Raising a lower bound with dressed operators: 7 electrons in 6 orbitals of the methyleneamidogen radical

The methyleneamidogen radical (CH₂N, SMILES C=[N]). It lies in the yz plane. Bond lengths in Å: C–N 1.21; C–H3 1.10. We keep 7 electrons in 6 localized ROHF/6-31G orbitals of the doublet, and freeze the other 8. Filled in the mean field: 1 = σ(C–H3), 2 = sp(N), 3 = πx(C–N). Half filled: 4 = py(N). Empty: 5 = πx*(C–N), 6 = σ*(C–H3).

Let a_p and b_p remove an up and a down electron from orbital p, and E_pq = a_p†a_q + b_p†b_q. Then H = Σ h_pq E_pq + ½ Σ (pq|rs) (E_pq E_rs − δ_qr E_ps) is defined by these rounded integrals, with h_pq = h_qp and (pq|rs) = (qp|rs) = (rs|pq). Any others are set to zero. That can drop small repulsion integrals, apart from their mean field, which we add to h. With that and the rounding, this H is only a model of the active space. Energies are in millihartree.
h11 = −2993, h22 = −3411, h33 = −3089, h44 = −3133, h55 = −2849, h66 = −2075, h12 = 33, h14 = 177, h16 = −261, h24 = 17, h26 = −20, h35 = 292, h46 = −146
(11|11) = 669, (11|22) = 266, (11|33) = 384, (11|44) = 322, (11|55) = 417, (11|66) = 626, (22|22) = 768, (22|33) = 472, (22|44) = 608, (22|55) = 497, (22|66) = 272, (33|33) = 500, (33|44) = 473, (33|55) = 512, (33|66) = 380, (44|44) = 626, (44|55) = 486, (44|66) = 324, (55|55) = 547, (55|66) = 414, (66|66) = 632
(13|13) = 19, (14|14) = 28, (15|15) = 27, (16|16) = 150, (23|23) = 45, (24|24) = 89, (25|25) = 59, (26|26) = 7, (34|34) = 18, (35|35) = 160, (36|36) = 12, (45|45) = 17, (46|46) = 29, (56|56) = 19
(11|12) = −5, (11|14) = 62, (11|16) = 21, (11|24) = −9, (11|26) = −10, (11|35) = 99, (11|46) = −42, (22|14) = −65, (22|16) = 30, (22|26) = 17, (22|35) = −180, (22|46) = 79, (33|12) = −4, (33|14) = −31, (33|16) = 75, (33|26) = 5, (33|35) = −36, (33|46) = 34, (44|14) = −62, (44|16) = 30, (44|26) = 10, (44|35) = −131, (44|46) = 68, (55|12) = −5, (55|14) = −27, (55|16) = 89, (55|26) = 5, (55|35) = −27, (55|46) = 37, (66|12) = −4, (66|14) = 57, (66|24) = −5, (66|26) = −8, (66|35) = 93, (66|46) = −46
(12|16) = −4, (12|24) = −12, (13|15) = 21, (13|25) = −4, (13|34) = −4, (13|36) = 12, (13|45) = 4, (13|56) = 16, (14|16) = −25, (14|24) = −4, (14|26) = −4, (14|35) = 36, (14|46) = −25, (15|25) = −8, (15|34) = 3, (15|36) = 16, (15|56) = 19, (16|35) = 40, (16|46) = 33, (23|25) = −49, (24|26) = 21, (25|36) = −4, (25|56) = −3, (26|35) = −7, (26|46) = 4, (34|45) = −16, (34|56) = −4, (35|46) = −36, (36|56) = 14, (45|56) = 4

E₀ is the lowest energy of this finite-basis H for 7 electrons with total spin 1/2. ⟨H⟩ is linear in the moments γ_pq = ⟨E_pq⟩ and Γ(pq|rs) = ⟨E_pq E_rs⟩ − δ_qr γ_ps, the spin-free one- and two-electron reduced density matrices (RDMs). As H is real, we can take the state to be real, with γ_pq = γ_qp and Γ(pq|rs) = Γ(rs|pq) = Γ(qp|sr). Minimizing ⟨H⟩ over all values of the moments that meet a chosen set of necessary conditions is a semidefinite program, and gives a lower bound (the variational 2-RDM method, or bootstrap).

Our operators are the excitations E_pq, the triplet excitations M_pq = √6 b_p†a_q, the singlet pairs S_pq = b_q a_p + b_p a_q, the triplet pairs T_pq = √6 a_q a_p, the hole pairs S† and T†, and c_p = √2 a_p and c†. The square roots only clear fractions. Averaging a state over all directions of its spin leaves γ and Γ unchanged, so we always do so, for trial states too. Then γ and Γ determine the averages of our operators' products. Normal ordering gives
⟨E_pq†E_rs⟩ = δ_pr γ_qs + Γ(qp|rs)
⟨M_pq†M_rs⟩ = 3δ_pr γ_qs − Γ(qp|rs) − 2Γ(qs|rp)

The N-representability conditions that we impose are:
- Sum rules, two for the number of electrons and one for the total spin: Σ γ_pp = 7, Σ_r Γ(pq|rr) = 6γ_pq and Σ Γ(pq|qp) = −12.
- Box bounds: 0 ≤ γ_pp ≤ 2, 0 ≤ Γ(pp|qq) ≤ 4, and any other γ is within ±1 and Γ within ±2.
- ⟨A†A⟩ ≥ 0 for each single operator A above.
- The square O†O has ⟨O†O⟩ ≥ 0 for every real combination O of the operators in a chosen basis, so that their moment matrix ⟨A†B⟩ is positive semidefinite. It has a block for each type of operator, and the constant 1 counts as type E. Complete blocks give the P (S, T), Q (S†, T†) and G (E, M) conditions.

This H is small enough to diagonalize, so we do that first. To make a trial state, we take the main kets of the exact lowest state, and optimize and round their amplitudes. This trial state, which we don't normalize, gives an upper bound. In its kets, pq creates the singlet pair a_p†b_q† + a_q†b_p†, pp creates a_p†b_p†, and a lone p creates a_p†.
ψ = 50|11 22 33 4⟩ − 10|11 22 55 4⟩ − 4|22 33 66 4⟩ − 3|11 22 45 3⟩ − 2|11 33 55 4⟩ + 2|14 22 33 6⟩ − |11 22 35 4⟩ + |11 22 35 6⟩ + |11 33 44 6⟩ + |13 22 56 4⟩ + |16 22 33 4⟩ + |22 33 44 1⟩ − |22 33 44 6⟩ + |22 33 66 1⟩ + |22 35 44 1⟩ + |22 55 66 4⟩
Its energy is U ≈ −13207.714, and its correlation energy, counted from its first ket, is 57. The orbitals hold 1.98, 2.00, 1.92, 1.00, 0.09 and 0.02 electrons, each rounded separately. By the gap we mean U minus the lower bound, and by a gain or loss a rise or fall of the lower bound. We also solve with complete blocks beforehand, and use that bound and E₀ to judge our progress and decide when to stop.

We start with these operators in the basis:
Complete blocks: S, S†, T, T†
The bound is then −13433.5.

The solver's cost grows with the size of the moment matrix, so here we add dressed operators: fixed combinations of up to 4 terms, each of which takes only one row. To find candidates, we take the matrix that each block would have if it were complete, as 1 − θ times its value at the minimizer plus θ times its value in ψ. We search it for small submatrices with a negative eigenvalue, and round the lowest eigenvectors of the most promising. There are three ways to use each: imposing only its own square, adding it to the basis as one operator, so that it can mix with the others in its block, and adding each of its terms separately. Each way includes the one before. At each step we try each candidate as one operator, and keep the one that gains most. Afterwards we compare the three ways for the winner and a random sample of the others. Choices are made before rounding, and ties or very near ties are broken arbitrarily. Gains, losses and computed bounds follow from the rounded gaps, so a very small gain or loss shows as zero. Moments, matrix entries, weights and other diagnostics are each rounded from unrounded values, so they can disagree in the last digits, or show as zero when small. Numbers are computed in floating point unless they are called proved. Proved bounds are rounded outwards, and the windows between them come from the printed numbers, as do percentages. By the minimizer we mean the optimal moments, taken near their analytic centre if they aren't unique.

The dual solution is a certificate: it writes ⟨H⟩ as the bound plus nonnegative terms, such as weighted squares. A term's slack is its value in ψ, so the slacks add up to the gap and show where the bound, or ψ, falls short. In a tight certificate, an operator's square can therefore have a large weight only if the operator nearly annihilates ψ. A certificate's split into squares isn't unique, so squares that we quote in different places can come from different splits.

Step 1. The gap is 225.8. We try 6 candidates, and show 4.
Slack in each block or other part of the certificate, leaving out any that rounds to zero: S 21, S† 62, T 42, T† 101.
The off-diagonal moments that lower the minimizer's energy most, relative to ψ, are Γ(35|44) = 0.72 (0.02 in ψ; coefficient −262 in ⟨H⟩, counting every term with this moment), Γ(35|66) = −0.45 (0.00 in ψ; coefficient 186 in ⟨H⟩) and Γ(22|35) = 0.23 (0.03 in ψ; coefficient −360 in ⟨H⟩).
The minimizer has Γ(35|44) = 0.72 (0.02 in ψ; coefficient −262 in ⟨H⟩) and Γ(35|66) = −0.45 (0.00 in ψ; coefficient 186 in ⟨H⟩). For A = E35, B = E66, C = E44 and D = E53,
⟨A†A⟩ = γ55 + Γ(35|53) = 0.29
⟨A†B⟩ = Γ(35|66) = −0.45, ⟨B†B⟩ = γ66 + Γ(66|66) = 0.42
⟨A†C⟩ = Γ(35|44) = 0.72, ⟨B†C⟩ = Γ(44|66) = 0.34, ⟨C†C⟩ = γ44 + Γ(44|44) = 1.44
⟨A†D⟩ = Γ(35|35) = −0.68, ⟨B†D⟩ = Γ(35|66) = −0.45, ⟨C†D⟩ = Γ(35|44) = 0.72, ⟨D†D⟩ = γ33 + Γ(35|53) = 1.60
So O = A + 0.7B − 0.6C + 0.6D has ⟨O†O⟩ = −1.9, against 0.64 in ψ.
θ | O | ⟨O†O⟩ | in ψ | gain from its square | as one operator | as separate terms
0 | E35 + 0.7 E66 − 0.6 E44 + 0.6 E53 | −1.9 | 0.64 | 51.4 | 51.4 | 72.6
0 | E35 − 0.6 E64 − 0.4 E44 | −0.75 | 0.54 | 14.1 | 14.1 | 16.5
0 | E35 + 0.8 E66 + 0.5 E53 | −0.80 | 0.20 | 26.8 | 26.8 | 27.9
0 | M56 − 0.8 M36 | −1.0 | 0.05 | 3.6 | 3.6 | 3.6
We keep E35 + 0.7 E66 − 0.6 E44 + 0.6 E53.

Step 2. The gap is 174.4. We try 9 candidates, and show 6.
Terms with most slack, taking at most one from each block: the square of T34† + 0.61 T13† + 0.31 T45† − 0.28 T56† + … with weight 64 has 55; the square of E35 + 0.7 E66 − 0.6 E44 + 0.6 E53 with weight 54 has 35; the square of S34† − 0.83 S13† − 0.45 S45† − 0.31 S56† + … with weight 63 has 18.
The minimizer has Γ(35|46) = 0.86 (0.04 in ψ; coefficient −72 in ⟨H⟩), γ33 = 1.77, γ44 = 1.21, γ55 = 0.23, Γ(35|35) = −0.56, Γ(35|53) = 0.00, Γ(35|64) = −0.01 and Γ(46|64) = 0.08. For O = E35 − 0.5 E64 + 0.3 E53,
⟨O†O⟩ = [γ55 + Γ(35|53)] + 0.25[γ44 + Γ(46|64)] + 0.09[γ33 + Γ(35|53)] − Γ(35|46) + 0.6Γ(35|35) − 0.3Γ(35|64) = 0.23 + 0.32 + 0.16 − 0.86 − 0.34 + 0.00 = −0.49, against 0.24 in ψ.
θ | O | ⟨O†O⟩ | in ψ | gain from its square | as one operator | as separate terms
0 | E46 − 0.9 E35 − 0.7 E41 − 0.6 E53 | −1.4 | 0.68 | 21.9 | 55.5 | 75.6
0.7 | E35 − 0.9 E46 + 0.3 E41 + 0.3 E53 | −0.68 | 0.065 | 13.1 | 66.0 | 75.6
0 | E35 + 0.6 E14 − 0.6 E64 + 0.4 E53 | −1.0 | 0.35 | 22.4 | 50.3 | 58.6
0 | E35 − 0.5 E64 + 0.3 E53 | −0.49 | 0.24 | 12.7 | 35.4 | 42.7
0 | M56 + 0.2 M54 | −0.16 | 0.16 | 1.3 | 1.3 | 1.3
0.7 | M26 + 0.5 M46 + 0.4 M55 + 0.4 M66 | −0.23 | 0.014 | 0.3 | 0.3 | 0.5
We keep E35 − 0.9 E46 + 0.3 E41 + 0.3 E53. To see why E35 and E53 go together, note that E35|11 22 55 4⟩ = E53|11 22 33 4⟩. These kets have amplitudes −10 and 50 in ψ, so they cancel in E35 + 0.2 E53. Its square averages to 0.0046 in ψ, against 0.080 for E35 alone.

Step 3. The gap is 108.4. We try 11 candidates, and show 6.
Slack by part: E 26, S 10, S† 27, T 12, T† 33.
Off the diagonal, the energy is lowered most by Γ(11|35) = −0.48 (0.03 in ψ; coefficient 198 in ⟨H⟩), γ35 = −0.13 (0.02 in ψ; coefficient 584 in ⟨H⟩), Γ(22|46) = −0.26 (−0.01 in ψ; coefficient 158 in ⟨H⟩) and Γ(35|44) = 0.17 (0.02 in ψ; coefficient −262 in ⟨H⟩).
The minimizer has Γ(11|35) = −0.48 (0.03 in ψ; coefficient 198 in ⟨H⟩), γ33 = 1.81, γ35 = −0.125, γ55 = 0.19, Γ(11|33) = 3.50, Γ(11|55) = 0.27, Γ(13|31) = −1.68, Γ(13|51) = 0.18 and Γ(15|51) = −0.05. For O = M13 − M15,
⟨O†O⟩ = [3γ33 − 2Γ(11|33) − Γ(13|31)] + [3γ55 − 2Γ(11|55) − Γ(15|51)] − 2[3γ35 − 2Γ(11|35) − Γ(13|51)] = 0.11 + 0.08 − 0.81 = −0.62, against 0.052 in ψ.
θ | O | ⟨O†O⟩ | in ψ | gain from its square | as one operator | as separate terms
0 | E35 − 0.8 E44 + 0.6 E11 + 0.6 E66 | −0.76 | 0.26 | 17.9 | 38.2 | 43.4
0.7 | E35 − 0.9 E44 + 0.5 E11 + 0.2 E53 | −0.54 | 0.026 | 7.6 | 16.7 | 43.4
0 | E45 − 0.9 E25 + 0.8 E65 + 0.6 E15 | −0.92 | 0.12 | 3.6 | 3.6 | 4.4
0 | M13 − M15 | −0.62 | 0.052 | 0.9 | 0.9 | 0.9
0.7 | M26 + 0.9 M46 | −0.55 | 0.023 | 0.6 | 0.6 | 1.0
0 | M26 + M46 | −0.61 | 0.028 | 0.7 | 0.7 | 1.0
We keep E35 − 0.8 E44 + 0.6 E11 + 0.6 E66. The sum E11 + E66 counts the electrons in σ(C–H3) and σ*(C–H3) together, and that number fluctuates much less than its parts: its variance is 0.0030 in ψ, against 0.032 for E66 alone.

Step 4. The gap is 70.2. We try 9 candidates, and show 6.
Terms with most slack: the square of T13† + 0.53 T15† + 0.43 T34† − 0.21 T56† + … with weight 40 has 11; the square of T36 + 0.6 T56 − 0.47 T45 − 0.22 T15 + … with weight 41 has 7; the square of S11† + 0.34 S14† + 0.29 S22† + 0.18 S66† + … with weight 114 has 6.
The minimizer has Γ(16|35) = −0.55 (−0.04 in ψ; coefficient 80 in ⟨H⟩), γ11 = 1.89, γ33 = 1.78, γ66 = 0.11, Γ(16|16) = −0.32, Γ(16|53) = −0.07, Γ(16|61) = −0.01 and Γ(35|53) = 0.00. For O = E16 + 0.3 E53 + 0.2 E61,
⟨O†O⟩ = [γ66 + Γ(16|61)] + 0.09[γ33 + Γ(35|53)] + 0.04[γ11 + Γ(16|61)] + 0.6Γ(16|35) + 0.4Γ(16|16) + 0.12Γ(16|53) = 0.100 + 0.160 + 0.075 − 0.330 − 0.128 − 0.008 = −0.131, against 0.18 in ψ.
θ | O | ⟨O†O⟩ | in ψ | gain from its square | as one operator | as separate terms
0 | E16 + 0.8 E35 + 0.4 E53 + 0.4 E61 | −0.61 | 0.28 | 6.0 | 12.4 | 17.5
0.7 | E25 − 0.8 E45 | −0.31 | 0.035 | 1.4 | 1.4 | 1.4
0 | E16 + 0.6 E35 + 0.4 E53 | −0.25 | 0.15 | 3.1 | 8.1 | 14.7
0 | E16 + 0.3 E53 + 0.2 E61 | −0.13 | 0.18 | 2.3 | 15.0 | 15.7
0 | M25 + 0.9 M23 | −0.24 | 0.018 | 0.7 | 0.7 | 0.7
0.7 | M25 + 0.8 M23 − 0.1 M52 | −0.26 | 0.029 | 1.0 | 1.0 | 1.0
We keep E16 + 0.3 E53 + 0.2 E61. Note that E16|22 33 66 4⟩ = E61|11 22 33 4⟩. These kets have amplitudes −4 and 50 in ψ, so they cancel in E16 + 0.08 E61. Its square averages to 0.0016 in ψ, against 0.014 for E16 alone.

Step 5. The gap is 55.2. We try 10 candidates, and show 6.
The minimizer has Γ(35|46) = 0.35 (0.04 in ψ; coefficient −72 in ⟨H⟩) and Γ(14|46) = 0.26 (0.06 in ψ; coefficient −50 in ⟨H⟩). For A = E35, B = E14, C = E64 and D = E53,
⟨A†A⟩ = γ55 + Γ(35|53) = 0.16
⟨A†B⟩ = Γ(14|53) = −0.036, ⟨B†B⟩ = γ44 + Γ(14|41) = 0.12
⟨A†C⟩ = Γ(35|46) = 0.35, ⟨B†C⟩ = Γ(14|46) = 0.26, ⟨C†C⟩ = γ44 + Γ(46|64) = 1.20
⟨A†D⟩ = Γ(35|35) = −0.33, ⟨B†D⟩ = Γ(14|35) = −0.23, ⟨C†D⟩ = Γ(35|64) = −0.13, ⟨D†D⟩ = γ33 + Γ(35|53) = 1.85
So O = A + 0.9B − 0.4C + 0.2D has ⟨O†O⟩ = −0.20, against 0.10 in ψ.
θ | O | ⟨O†O⟩ | in ψ | gain from its square | as one operator | as separate terms
0.7 | E25 + 0.7 E23 | −0.13 | 0.005 | 0.4 | 0.4 | 0.4
0 | E35 + 0.9 E14 − 0.4 E64 + 0.2 E53 | −0.20 | 0.10 | 3.2 | 10.5 | 12.9
0 | E45 − 0.2 E43 | −0.053 | 0.045 | 0.8 | 0.8 | 0.8
0 | M56 − 0.8 M36 | −0.21 | 0.052 | 1.9 | 1.9 | 2.0
0 | M56 − 0.6 M36 − 0.3 M34 | −0.21 | 0.054 | 2.7 | 2.7 | 2.8
0.7 | M36 − M56 + 0.2 M34 | −0.28 | 0.055 | 2.0 | 2.0 | 2.8
We keep E35 + 0.9 E14 − 0.4 E64 + 0.2 E53. Since E14 puts an electron into the nearly full σ(C–H3), it nearly annihilates ψ, and its square averages to only 0.012 there.

Step 6. The gap is 44.7. We try 8 candidates, and show 5.
Terms with most slack: the square of S11† + 0.31 S22† + 0.3 S14† − 0.23 S16† + … with weight 117 has 5; the square of E35 − 0.34 E44 + 0.3 E66 + 0.3 E53 + … with weight 195 has 5.
The minimizer has Γ(45|54) = −0.111 (−0.04 in ψ; coefficient 17 in ⟨H⟩), Γ(34|45) = 0.17 (0.09 in ψ; coefficient −32 in ⟨H⟩), Γ(45|56) = −0.05 (0.00 in ψ; coefficient 8 in ⟨H⟩), γ33 = 1.89, γ35 = 0.08, γ55 = 0.111, Γ(34|43) = −1.04, Γ(34|65) = 0.05 and Γ(56|65) = −0.05. For O = E45 + 0.4 E65 − 0.3 E43,
⟨O†O⟩ = [γ55 + Γ(45|54)] + 0.16[γ55 + Γ(56|65)] + 0.09[γ33 + Γ(34|43)] + 0.8Γ(45|56) − 0.6[γ35 + Γ(34|45)] − 0.24Γ(34|65) = 0.000 + 0.010 + 0.077 − 0.040 − 0.150 − 0.012 = −0.115, against 0.085 in ψ.
θ | O | ⟨O†O⟩ | in ψ | gain from its square | as one operator | as separate terms
0 | E25 + 0.7 E23 + 0.1 E52 | −0.14 | 0.009 | 1.1 | 1.1 | 1.1
0 | E45 − 0.3 E43 | −0.072 | 0.071 | 1.2 | 1.2 | 1.3
0 | E45 + 0.4 E65 − 0.3 E43 | −0.12 | 0.085 | 1.9 | 1.9 | 2.0
0 | E26 − 0.8 E35 − 0.3 E41 − 0.2 E53 | −0.16 | 0.079 | 0.9 | 2.1 | 4.5
0.7 | M55 − 0.7 M46 + 0.7 M66 − 0.3 M22 | −0.13 | 0.038 | 0.2 | 0.2 | 0.3
We keep E26 − 0.8 E35 − 0.3 E41 − 0.2 E53. Since E26 puts an electron into the nearly full sp(N), it nearly annihilates ψ, and its square averages to only 0.0004 there.

Step 7. The gap is 42.6. We try 8 candidates, and show 5.
The minimizer has Γ(16|55) = −0.10 (0.00 in ψ; coefficient 178 in ⟨H⟩) and Γ(22|22) = 1.76 (2.00 in ψ). For A = E16, B = E22, C = E33 and D = E55,
⟨A†A⟩ = γ66 + Γ(16|61) = 0.05
⟨A†B⟩ = Γ(16|22) = 0.06, ⟨B†B⟩ = γ22 + Γ(22|22) = 3.63
⟨A†C⟩ = Γ(16|33) = −0.04, ⟨B†C⟩ = Γ(22|33) = 3.63, ⟨C†C⟩ = γ33 + Γ(33|33) = 3.73
⟨A†D⟩ = Γ(16|55) = −0.10, ⟨B†D⟩ = Γ(22|55) = 0.14, ⟨C†D⟩ = Γ(33|55) = 0.01, ⟨D†D⟩ = γ55 + Γ(55|55) = 0.21
So O = A − 0.7B + 0.7C + 0.7D has ⟨O†O⟩ = −0.21, against 0.027 in ψ.
θ | O | ⟨O†O⟩ | in ψ | gain from its square | as one operator | as separate terms
0 | E25 + 0.7 E23 + 0.1 E52 | −0.14 | 0.009 | 0.9 | 0.9 | 0.9
0 | E16 − 0.7 E22 + 0.7 E33 + 0.7 E55 | −0.21 | 0.027 | 1.7 | 9.3 | 14.2
0 | M56 − 0.5 M36 + 0.3 M31 + 0.1 M54 | −0.11 | 0.11 | 0.8 | 0.8 | 0.9
0 | M56 − 0.6 M36 | −0.072 | 0.051 | 0.4 | 0.4 | 0.4
0.7 | M16 − 0.2 M24 − 0.1 M61 + 0.07 M44 | −0.030 | 0.011 | 0.2 | 0.2 | 0.8
We keep E16 − 0.7 E22 + 0.7 E33 + 0.7 E55. The sum E33 + E55 counts the electrons in πx(C–N) and πx*(C–N) together, and that number fluctuates much less than its parts: its variance is 0.0060 in ψ, against 0.16 for E55 alone.

Step 8. The gap is 33.3. We try 9 candidates, and show 5.
Slack by part: E 5.8, S 7.2, S† 11.3, T 4.0, T† 5.0.
The minimizer has Γ(14|46) = 0.20 (0.06 in ψ; coefficient −50 in ⟨H⟩), Γ(26|64) = −0.040 (0.00 in ψ; coefficient 8 in ⟨H⟩), Γ(14|26) = 0.11 (0.00 in ψ; coefficient −8 in ⟨H⟩), γ11 = 1.95, γ16 = −0.01, γ66 = 0.050, Γ(14|41) = −0.98, Γ(26|62) = −0.05 and Γ(46|64) = −0.02. For O = E26 + E46 − 0.3 E41,
⟨O†O⟩ = [γ66 + Γ(26|62)] + [γ66 + Γ(46|64)] + 0.09[γ11 + Γ(14|41)] + 2Γ(26|64) − 0.6Γ(14|26) − 0.6[γ16 + Γ(14|46)] = 0.000 + 0.030 + 0.087 − 0.080 − 0.066 − 0.114 = −0.143, against 0.064 in ψ.
θ | O | ⟨O†O⟩ | in ψ | gain from its square | as one operator | as separate terms
0 | E26 + E46 − 0.3 E41 | −0.14 | 0.064 | 1.1 | 1.7 | 3.8
0 | E25 − 0.8 E15 + 0.1 E52 | −0.069 | 0.0083 | 0.9 | 0.9 | 1.1
0 | M55 + 0.8 M33 | −0.13 | 0.041 | 0.5 | 0.5 | 0.5
0.7 | M55 + 0.9 M35 + 0.8 M33 − 0.2 M53 | −0.25 | 0.054 | 0.7 | 0.7 | 0.8
0.7 | M55 + 0.8 M33 − 0.6 M22 | −0.18 | 0.041 | 0.8 | 0.8 | 0.8
We keep E26 + E46 − 0.3 E41.

Step 9. The gap is 31.6. We try 10 candidates, and show 5.
Terms with most slack: the square of E35 + 0.41 E16 − 0.34 E46 − 0.33 E44 + … with weight 170 has 4.2; the square of S11† + 0.35 S22† + 0.32 S14† − 0.25 S16† + … with weight 119 has 3.7; the square of S66 − 0.26 S46 − 0.15 S16 + 0.15 S11 + … with weight 99 has 2.5.
The minimizer has Γ(45|54) = −0.094 (−0.04 in ψ; coefficient 17 in ⟨H⟩), γ33 = 1.90, γ35 = 0.055, γ55 = 0.098, Γ(34|43) = −0.97 and Γ(34|45) = 0.123. For O = E45 − 0.2 E43,
⟨O†O⟩ = [γ55 + Γ(45|54)] + 0.04[γ33 + Γ(34|43)] − 0.4[γ35 + Γ(34|45)] = 0.004 + 0.037 − 0.071 = −0.030, against 0.045 in ψ.
θ | O | ⟨O†O⟩ | in ψ | gain from its square | as one operator | as separate terms
0 | E45 − 0.2 E43 | −0.030 | 0.045 | 0.7 | 0.7 | 0.7
0 | E45 + 0.7 E15 − 0.3 E43 + 0.3 E65 | −0.10 | 0.075 | 0.8 | 0.8 | 1.0
0 | E23 + E25 | −0.062 | 0.0068 | 0.6 | 0.6 | 0.6
0 | E45 − 0.5 E23 − 0.2 E43 | −0.052 | 0.046 | 0.5 | 0.5 | 0.8
0.7 | M66 − 0.8 M22 + 0.8 M55 | −0.089 | 0.025 | 0.2 | 0.2 | 0.3
We keep E45 + 0.7 E15 − 0.3 E43 + 0.3 E65.

Step 10. The gap is 30.8. We try 8 candidates, and show 5.
The minimizer has Γ(23|52) = −0.084 (−0.02 in ψ; coefficient −98 in ⟨H⟩), γ33 = 1.904, γ35 = 0.051, γ55 = 0.097, Γ(23|32) = −1.904 and Γ(25|52) = −0.097. For O = E23 + E25,
⟨O†O⟩ = [γ33 + Γ(23|32)] + [γ55 + Γ(25|52)] + 2[γ35 + Γ(23|52)] = 0.000 + 0.000 − 0.066 = −0.066, against 0.0068 in ψ.
θ | O | ⟨O†O⟩ | in ψ | gain from its square | as one operator | as separate terms
0 | E23 + E25 | −0.066 | 0.0068 | 0.6 | 0.6 | 0.7
0 | E23 + 0.9 E25 − 0.4 E32 | −0.081 | 0.0071 | 0.9 | 0.9 | 1.0
0.7 | E25 + 0.9 E23 − 0.2 E32 + 0.05 E52 | −0.082 | 0.0013 | 1.0 | 1.0 | 1.1
0 | M55 + 0.8 M33 | −0.076 | 0.041 | 0.3 | 0.3 | 0.3
0 | M16 + M35 − 0.3 M53 − 0.2 M61 | −0.16 | 0.13 | 0.3 | 0.3 | 0.5
We keep E25 + 0.9 E23 − 0.2 E32 + 0.05 E52. Note that E25|11 33 55 4⟩ = E52|11 22 33 4⟩. These kets have amplitudes −2 and 50 in ψ, so they cancel in E25 + 0.04 E52. Its square averages to 0.000043 in ψ, against 0.0030 for E25 alone.

Step 11. The gap is 29.79. We try 10 candidates, and show 5.
The minimizer has Γ(34|65) = 0.034 (0.004 in ψ; coefficient −8 in ⟨H⟩) and Γ(34|43) = −1.00 (−0.96 in ψ; coefficient 18 in ⟨H⟩). For A = E34, B = E56 and C = E31,
⟨A†A⟩ = γ44 + Γ(34|43) = 0.020
⟨A†B⟩ = Γ(34|65) = 0.034, ⟨B†B⟩ = γ66 + Γ(56|65) = 0.026
⟨A†C⟩ = γ14 + Γ(13|34) = 0.010, ⟨B†C⟩ = Γ(13|56) = −0.030, ⟨C†C⟩ = γ11 + Γ(13|31) = 0.09
So O = A − B − 0.4C has ⟨O†O⟩ = −0.040, against 0.053 in ψ.
θ | O | ⟨O†O⟩ | in ψ | gain from its square | as one operator | as separate terms
0 | E34 + E36 − 0.9 E56 | −0.074 | 0.052 | 0.24 | 0.28 | 0.36
0.7 | E26 + 0.5 E21 | −0.013 | 0.0013 | 0.11 | 0.59 | 0.74
0 | E45 + 0.6 E13 − 0.2 E43 | −0.041 | 0.044 | 0.62 | 0.74 | 0.83
0 | E34 − E56 − 0.4 E31 | −0.040 | 0.053 | 0.17 | 0.17 | 0.22
0 | M16 + 0.1 M44 − 0.1 M61 | −0.020 | 0.019 | 0.18 | 0.18 | 0.25
We keep E45 + 0.6 E13 − 0.2 E43.

Step 12. The gap is 29.05. We try 10 candidates, and show 5.
The minimizer has Γ(35|53) = 0.014 (−0.007 in ψ; coefficient 160 in ⟨H⟩), Γ(55|55) = 0.087 (0.079 in ψ), γ33 = 1.915, γ55 = 0.087, Γ(33|33) = 1.897 and Γ(33|55) = 0.018. For O = M55 + 0.6 M33,
⟨O†O⟩ = [3γ55 − 3Γ(55|55)] + 0.36[3γ33 − 3Γ(33|33)] − 1.2[Γ(33|55) + 2Γ(35|53)] = 0.000 + 0.019 − 0.055 = −0.036, against 0.034 in ψ.
θ | O | ⟨O†O⟩ | in ψ | gain from its square | as one operator | as separate terms
0 | E36 − 0.9 E56 − 0.4 E31 | −0.038 | 0.014 | 0.26 | 0.37 | 0.42
0.7 | E26 + 0.4 E35 + 0.07 E53 | −0.013 | 0.0013 | 0.16 | 1.19 | 1.85
0 | E26 + 0.5 E35 + 0.1 E42 + 0.1 E53 | −0.017 | 0.0077 | 0.17 | 0.68 | 1.96
0 | M55 + 0.6 M33 | −0.036 | 0.034 | 0.10 | 0.10 | 0.10
0.7 | M22 − 0.6 M66 + 0.3 M33 | −0.027 | 0.0079 | 0.13 | 0.13 | 0.50
We keep E26 + 0.4 E35 + 0.07 E53.

Step 13. The gap is 27.86. We try 9 candidates, and show 6.
The minimizer has Γ(15|56) = −0.04 (0.00 in ψ; coefficient 38 in ⟨H⟩) and Γ(16|16) = −0.25 (−0.16 in ψ; coefficient 150 in ⟨H⟩). For A = M16, B = M55, C = M44 and D = M61,
⟨A†A⟩ = 3γ66 − 2Γ(11|66) − Γ(16|61) = 0.102
⟨A†B⟩ = −2Γ(15|56) − Γ(16|55) = 0.055, ⟨B†B⟩ = 3γ55 − 3Γ(55|55) = 0
⟨A†C⟩ = −2Γ(14|46) − Γ(16|44) = −0.30, ⟨B†C⟩ = −Γ(44|55) − 2Γ(45|54) = 0.02, ⟨C†C⟩ = 3γ44 − 3Γ(44|44) = 2.92
⟨A†D⟩ = −3Γ(16|16) = 0.75, ⟨B†D⟩ = −2Γ(15|56) − Γ(16|55) = 0.05, ⟨C†D⟩ = −2Γ(14|46) − Γ(16|44) = −0.30, ⟨D†D⟩ = 3γ11 − 2Γ(11|66) − Γ(16|61) = 5.88
So O = A − 0.9B + 0.1C − 0.1D has ⟨O†O⟩ = −0.11, against 0.040 in ψ.
θ | O | ⟨O†O⟩ | in ψ | gain from its square | as one operator | as separate terms
0 | E56 − 0.8 E34 + 0.3 E31 + 0.2 E54 | −0.055 | 0.044 | 0.33 | 0.35 | 0.43
0 | E34 − E56 − 0.2 E54 | −0.050 | 0.057 | 0.21 | 0.22 | 0.23
0.7 | E36 − 0.1 E34 + 0.06 E54 + 0.03 E51 | −0.012 | 0.0021 | 0.14 | 0.17 | 0.24
0 | M16 − 0.9 M55 + 0.1 M44 − 0.1 M61 | −0.11 | 0.040 | 0.45 | 0.45 | 0.49
0.7 | M25 + 0.9 M23 + 0.2 M32 − 0.05 M52 | −0.081 | 0.0040 | 0.29 | 0.29 | 0.32
0.7 | M25 + 0.5 M23 − 0.05 M52 | −0.039 | 0.0037 | 0.18 | 0.18 | 0.21
We keep M16 − 0.9 M55 + 0.1 M44 − 0.1 M61. Note that M16|22 33 66 4⟩ = −M61|11 22 33 4⟩. These kets have amplitudes −4 and 50 in ψ, so they cancel in M16 − 0.08 M61. Its square averages to 0.0095 in ψ, against 0.047 for M16 alone.

Step 14. The gap is 27.41. We try 9 candidates, and show 6.
θ | O | ⟨O†O⟩ | in ψ | gain from its square | as one operator | as separate terms
0.7 | E36 + 0.04 E54 + 0.03 E51 | −0.0093 | 0.0013 | 0.18 | 0.23 | 0.29
0 | E56 − 0.9 E36 − 0.5 E34 + 0.4 E31 | −0.069 | 0.022 | 0.50 | 0.62 | 0.67
0 | E56 − 0.9 E36 + 0.4 E31 | −0.046 | 0.015 | 0.27 | 0.41 | 0.45
0 | M16 + M35 − 0.3 M53 − 0.2 M61 | −0.11 | 0.13 | 0.14 | 0.47 | 0.51
0.7 | M25 + 0.9 M23 + 0.2 M32 − 0.05 M52 | −0.087 | 0.0040 | 0.29 | 0.29 | 0.32
0 | M33 − 0.9 M66 + 0.8 M11 | −0.089 | 0.037 | 0.43 | 0.44 | 0.75
We keep E56 − 0.9 E36 − 0.5 E34 + 0.4 E31.

With 14 dressed operators, the bound is −13234.50 and the gap is 26.79. We stop here to keep the program small. The operators' squares alone would leave a gap of 114.5, and their separate terms (32 operators) would leave 21.33.
For comparison, a greedy search with up to 14 plain operators picks these, with the gap after each: E35, E44, E53 and E66 → 153.2; E11 → 113.0; the constant → 85.2; E41 and E46 → 56.6; E16 → 43.6; E22 → 40.2; E14 → 36.4; E64 → 32.1; E61 → 27.03; E26 → 24.16.

Completing every block, which gives all of P, Q and G, would leave a gap of 14.24. Adding the T1 and T2 conditions as well, ⟨O†O + OO†⟩ ≥ 0 for every cubic O, would leave 3.81.

The sum-of-squares certificate for the conditions that we chose, rounded to rational numbers and verified in exact arithmetic, proves E₀ ≥ −13234.51. These are some of its main squares:
weight | operator | slack
139 | S11† + 0.26 S14† + 0.13 S66† − 0.12 S16† + … | 2.1
125 | S22† − 0.18 S35† + 0.18 S44† + 0.1 S33† + … | 0.9
111 | S66 − 0.24 S46 + 0.13 S14 + 0.13 S11 + … | 1.8
95 | E35 + 0.45 E16 + 0.37 E26 − 0.36 E44 + … | 1.4
30 | S55 − 0.32 S35 + 0.21 S33 − 0.13 S26 + … | 0.5
29 | S33† − 0.48 S35† + 0.2 S55† + 0.09 S44† + … | 0.1

With the trial state, we have proved −13234.51 ≤ E₀ ≤ −13207.71, a window of 26.80, or 47% of ψ's correlation energy. Our earlier diagonalization gave E₀ ≈ −13209.74, so the lower bound is off by 24.77 and the upper by 2.03.